A sum of squares for the transverse-field Ising model on a sawtooth ring of four triangles

Each site has a spin ½ with Pauli matrices X, Y, Z, and a string is a product of these. Enclose the lowest eigenvalue E₀ of
  (a) H = 2Z₁Z₂ + 2Z₁Z₃ + 2Z₁Z₇ + 2Z₁Z₈ + 2Z₂Z₃ + 2Z₃Z₄ + 2Z₃Z₅ + 2Z₄Z₅ + 2Z₅Z₆ + 2Z₅Z₇ + 2Z₆Z₇ + 2Z₇Z₈ − X₁ − X₂ − X₃ − X₄ − X₅ − X₆ − X₇ − X₈
  (b) H = −2Z₁Z₂ + 2Z₁Z₃ + 2Z₁Z₇ − 2Z₁Z₈ − 2Z₂Z₃ − 2Z₃Z₄ + 2Z₃Z₅ − 2Z₄Z₅ − 2Z₅Z₆ + 2Z₅Z₇ − 2Z₆Z₇ − 2Z₇Z₈ − X₁ − 4X₂ − X₃ − 4X₄ − X₅ − 4X₆ − X₇ − 4X₈

Bounds are rounded outwards (lower ones down, upper ones up). Unless stated otherwise, percentages come from the rounded numbers as printed.

(a) Giving each term its own lowest eigenvalue, E₀ ≥ −32. The aim is to write the energy as a constant plus squares A†A, whose means cannot be negative. H is unchanged by the site permutations (1 3 5 7)(2 4 6 8) and (1 3)(4 8)(5 7). Average the ground state over the group that these generate, and write ≃ between operators that then have equal means. Then H ≃ 16Z₁Z₂ + 8Z₁Z₃ − 4X₁ − 4X₂. In A†A, two strings with real coefficients leave a cross term only if they commute, and a relative factor i reverses that. Take
  A₁ = 5 + 2Z₅Z₆ + Z₅Z₇ − 6X₅ + 2iY₄Z₅ + 3iY₅Z₇
    A₁†A₁ = 79 + 20Z₅Z₆ + 46Z₅Z₇ − 54X₅ + 4Z₆Z₇ + 12X₅Z₆Z₇ − 24Y₄Y₅ ≃ 79 + 24Z₁Z₂ + 46Z₁Z₃ − 54X₁ + 12Z₁Z₂X₃ − 24Y₁Y₂
  A₂ = 5 + 2Z₁Z₂ + 7Z₁Z₃ + 8Z₂Z₃ + iZ₁Y₂ − 2iY₁Z₃ − 4iY₂Z₃
    A₂†A₂ = 163 + 132Z₁Z₂ + 94Z₁Z₃ + 108Z₂Z₃ − 60X₂ − 8X₁Z₂Z₃ − 28X₁ + 16Y₁Y₂ ≃ 163 + 240Z₁Z₂ + 94Z₁Z₃ − 60X₂ − 8Z₁Z₂X₃ − 28X₁ + 16Y₁Y₂
Let W = 2A₁†A₁ + 3A₂†A₂, and compare it with the energy term by term:
operator | coefficient in W | in 48H
Z₁Z₂ | 2·24 + 3·240 = 768 | 768
Z₁Z₃ | 2·46 + 3·94 = 374 | 384
X₁ | 2·(−54) + 3·(−28) = −192 | −192
X₂ | 3·(−60) = −180 | −192
Z₁Z₂X₃ | 2·12 + 3·(−8) = 0 | 0
Y₁Y₂ | 2·(−24) + 3·16 = 0 | 0
1 | 2·79 + 3·163 = 647 | 0
So 48H ≃ W − 647 + 10Z₁Z₃ − 12X₂. As ⟨W⟩ ≥ 0 and no string's mean exceeds 1 in size, E₀ ≥ (−647 − 10 − 12)/48 = −223/16 = −13.9375.

For an upper bound, take these blocks side by side (unnormalized, with Z = 1 on ↑):
  |↑↑↓⟩ + |↓↑↑⟩ + 7|↓↑↓⟩ + |↓↓↓⟩ on sites 1, 3 and 5, with ⟨X₁⟩ = ⟨X₃⟩ = ⟨X₅⟩ = 7/26, ⟨Z₁⟩ = ⟨Z₅⟩ = −25/26, ⟨Z₃⟩ = 25/26, ⟨Z₁Z₃⟩ = ⟨Z₃Z₅⟩ = −12/13
  |↑⟩ + |↓⟩ on site 2, with ⟨X₂⟩ = 1, ⟨Z₂⟩ = 0
  |↑⟩ + |↓⟩ on site 4, with ⟨X₄⟩ = 1, ⟨Z₄⟩ = 0
  6|↑↑↑⟩ + 5|↑↑↓⟩ + 4|↑↓↑⟩ + |↑↓↓⟩ + 5|↓↑↑⟩ + 5|↓↑↓⟩ + |↓↓↑⟩ on sites 6, 7 and 8, with ⟨X₆⟩ = ⟨X₈⟩ = 118/129, ⟨Z₆⟩ = ⟨Z₈⟩ = 9/43, ⟨X₇⟩ = 68/129, ⟨Z₇⟩ = 31/43, ⟨Z₆Z₇⟩ = ⟨Z₇Z₈⟩ = −5/129
A term's mean is the product of its parts' means in the blocks. This gives ⟨H⟩ = 2·(−12/13) + 2·(−25/26)·(31/43) + 2·(−25/26)·(9/43) + 2·(−12/13) + 2·(−25/26)·(9/43) + 2·(−25/26)·(31/43) + 2·(−5/129) + 2·(−5/129) − 7/26 − 1 − 7/26 − 1 − 7/26 − 118/129 − 68/129 − 118/129 ≤ −12.5894.

Hence −13.9375 ≤ E₀ ≤ −12.5894, a gap of 11% of the trial energy's depth below the spectrum's mean (at 0). Numerically (uncertified) E₀ ≈ −13.3682, so the upper bound has 58% of the slack. Of the unrounded lower bound's slack in the ground state, in shares rounded to add up, the squares in turn hold 43%, 30%, and the leftover terms 27%.

(b) Term by term, E₀ ≥ −44. Average as before. Then H ≃ −16Z₁Z₂ + 8Z₁Z₃ − 4X₁ − 16X₂. Take
  A₁ = 12 + 10Z₁Z₇ − 3Z₁Z₈ − 2Z₇Z₈ − 6X₁ + iZ₁Y₃ − iZ₁Y₇ − iY₁Z₈
    A₁†A₁ = 296 + 252Z₁Z₇ − 124Z₁Z₈ − 108Z₇Z₈ − 138X₁ − 20X₇ + 4X₁Z₇Z₈ + 4Z₁X₇Z₈ − 12Y₁Y₃ + 12Y₁Y₇ − 2Y₃Y₇ ≃ 296 + 252Z₁Z₃ − 232Z₁Z₂ − 158X₁ + 8Z₁Z₂X₃ − 2Y₁Y₅
  A₂ = Z₁ + Z₇ − 3Z₈ + 3iY₈
    A₂†A₂ = 20 + 2Z₁Z₇ − 6Z₁Z₈ − 6Z₇Z₈ − 18X₈ ≃ 20 + 2Z₁Z₃ − 12Z₁Z₂ − 18X₂
Let W = A₁†A₁ + 34A₂†A₂:
operator | in W | in 40H
Z₁Z₂ | −232 + 34·(−12) = −640 | −640
Z₁Z₃ | 252 + 34·2 = 320 | 320
X₁ | −158 | −160
X₂ | 34·(−18) = −612 | −640
Z₁Z₂X₃ | 8 | 0
Y₁Y₅ | −2 | 0
1 | 296 + 34·20 = 976 | 0
So 40H ≃ W − 976 − 2X₁ − 28X₂ − 8Z₁Z₂X₃ + 2Y₁Y₅. Thus E₀ ≥ (−976 − 2 − 28 − 8 − 2)/40 = −127/5 = −25.4.

For an upper bound, take these blocks side by side:
  6|↑↑⟩ + 6|↑↓⟩ + |↓↑⟩ + |↓↓⟩ on sites 1 and 8, with ⟨X₁⟩ = 12/37, ⟨Z₁⟩ = 35/37, ⟨X₈⟩ = 1, ⟨Z₈⟩ = ⟨Z₁Z₈⟩ = 0
  |↑⟩ + |↓⟩ on site 2, with ⟨X₂⟩ = 1, ⟨Z₂⟩ = 0
  |↑↑⟩ + |↑↓⟩ + 6|↓↑⟩ + 6|↓↓⟩ on sites 3 and 4, with ⟨X₃⟩ = 12/37, ⟨Z₃⟩ = −35/37, ⟨X₄⟩ = 1, ⟨Z₄⟩ = ⟨Z₃Z₄⟩ = 0
  |↑↑⟩ + 7|↑↓⟩ + |↓↓⟩ on sites 5 and 7, with ⟨X₅⟩ = ⟨X₇⟩ = 14/51, ⟨Z₅⟩ = 49/51, ⟨Z₇⟩ = −49/51, ⟨Z₅Z₇⟩ = −47/51
  |↑⟩ + |↓⟩ on site 6, with ⟨X₆⟩ = 1, ⟨Z₆⟩ = 0
This gives ⟨H⟩ = 2·(35/37)·(−35/37) + 2·(35/37)·(−49/51) + 2·(−35/37)·(49/51) + 2·(−47/51) − 12/37 − 4 − 12/37 − 4 − 14/51 − 4 − 14/51 − 4 ≤ −24.4658.

Hence −25.4 ≤ E₀ ≤ −24.4658, a gap of 3.8% of the trial energy's depth below the spectrum's mean (at 0). Numerically E₀ ≈ −24.8010, so the lower bound has 64% of the slack. The squares hold 51%, 6%, and the leftover terms 43%.